Free energy of a spin-1/2 Heisenberg cluster on a wheel of 6 spokes

Quantum spins a, b, c, d, e, f, g of size 1/2 have H = ΣJ S·S′ = a·b + a·c + a·d + a·e + a·f + a·g + 2 (b·c + b·g + c·d + d·e + e·f + f·g). With ħ and Boltzmann's constant 1, bound F = −T ln Z at T = 1.

Bounds are rounded outwards (lower ones down, upper ones up), and the gaps between them come from the printed numbers.

There are 2⁷ = 128 states. With X = S(S + 1) = 3/4, the means mₙ of Hⁿ over them are m₁ = 0, m₂ = ΣJ²XX′/3 = (6×(3/4)² + 6×4×(3/4)²)/3 = 45/8 and, with six triangles, abc, abg, acd, ade, aef and afg, m₃ = (2/3)ΣΠ(JX) − ΣJ³XX′/6 = (2/3)(6×27/32) − (243/8)/6 = −27/16. Exact integer traces give the next ones as 639/8, −4185/64, 408699/256, −1295469/512.

Adding angular momenta, a·(b + c + d + e + f + g) ≥ −2, 2 c·(b + d) ≥ −2, 2 g·(b + f) ≥ −2 and 2 e·(d + f) ≥ −2, so H ≥ −8. Parallel spins give the ceiling 9/2.

Z/128 is the mean over the spectrum of φ(x) = exp(−x), whose derivatives alternate in sign. A Gauss, Radau or Lobatto rule replaces the spectrum by a few weighted nodes with the same first K moments. It fixes none, one or both of those two ends as nodes, and the others are the roots of an orthogonal polynomial. By Hermite's remainder it overestimates Z if it has a node at −8, and otherwise underestimates it.
K = 2: Radau gives (45/557) φ(−8) + (512/557) φ(45/64) ≈ 240.8 + 0.5, so F ≥ −10.339.
   Radau gives (18/23) φ(−5/4) + (5/23) φ(9/2) ≈ 2.732 + 0.002, so F ≤ −5.857.
K = 3: Lobatto gives 0.03195 φ(−8) + 0.8052 φ(−16/27) + 0.1628 φ(9/2) ≈ 95.24 + 1.46 + 0.002, so F ≥ −9.424.
   Gauss, from the roots of 40x² + 12x − 225, gives 0.46844 φ((−3 − 3√251)/20) + 0.5316 φ((−3 + 3√251)/20) ≈ 5.860 + 0.057, so F ≤ −6.629.
K = 4: Radau, from the roots of 8956x² − 8174x − 42741, gives 0.0128165 φ(−8) + 0.57155 φ(−1.775) + 0.41563 φ(2.688) ≈ 38.21 + 3.37 + 0.03, so F ≥ −8.581.
   Radau, from the roots of 284x² + 764x − 749, gives 0.270131 φ(−3.45375) + 0.62934 φ(0.7636) + 0.10053 φ(9/2) ≈ 8.541 + 0.293 + 0.001, so F ≤ −7.030.
K = 5: Lobatto, from the roots of 1460x² + 2462x − 4719, gives 0.005025 φ(−8) + 0.3502 φ(−2.829) + 0.5572 φ(1.143) + 0.08759 φ(9/2) ≈ 14.98 + 5.93 + 0.18 + 0.001, so F ≥ −7.901.
   Gauss, from the roots of x³ + 0.6691x² − 14.00x − 2.076, gives 0.1753 φ(−4.022) + 0.59804 φ(−0.1475) + 0.22664 φ(3.500) ≈ 9.78 + 0.69 + 0.01, so F ≤ −7.201.
K = 6: Radau, from the roots of x³ − 0.76084x² − 12.694x + 4.7480, gives 0.00268333 φ(−8) + 0.2503 φ(−3.393) + 0.5729 φ(0.3698) + 0.1741 φ(3.784) ≈ 7.9989 + 7.4477 + 0.3958 + 0.0040, so F ≥ −7.615.
   Radau, from the roots of x³ + 4.37137x² − 4.03971x − 11.8403, gives 0.090321 φ(−4.6946) + 0.43157 φ(−1.4347) + 0.40418 φ(1.7579) + 0.073925 φ(9/2) ≈ 9.88 + 1.81 + 0.07 + 0.0008, so F ≤ −7.316.

Twenty traces took <0.01 s. Gaps are relative to −T ln 128 − F, which is 2.51 at the last row's midpoint, and K = 11 is skipped.
K | F ≥ | F ≤ | gap
6 | −7.615 | −7.316 | 12%
7 | −7.431 | −7.346 | 3.4%
8 | −7.384 | −7.358 | 1.0%
9 | −7.3645 | −7.3604 | 0.16%
10 | −7.3624 | −7.3612 | 0.048%
12 | −7.361379 | −7.361358 | 0.00084%
13 | −7.3613625 | −7.3613601 | 9.6×10⁻⁵%
For the lower bound at K = 6, the bond-by-bond floor −27/2 gives −9.163, and the floor −5.61 from a certified diagonalization gives −7.395.

The susceptibility has χT = tr M²e^(−H/T)/Z, with M = ΣSᶻ. The same rules bound that trace, on the spectrum weighted by M², and it is divided by the opposite bound on Z. The mean of M² over all states is ΣX/3 = 7/4, that of M²H is (2/9)ΣJXX′ = 9/4, and higher powers of H give 381/32, 2097/64, 11463/64, 152301/256. With K = 12:
T | F ≥ | F ≤ | χT ≥ | χT ≤
4 | −20.119 | −20.118 | 1.255 | 1.256
2 | −11.097 | −11.096 | 0.897 | 0.898
1 | −7.362 | −7.361 | 0.501 | 0.502
1/2 | −6.189 | −6.181 | 0.28 | 0.30
1/4 | −6.26 | −5.82 | 0.04 | 4.22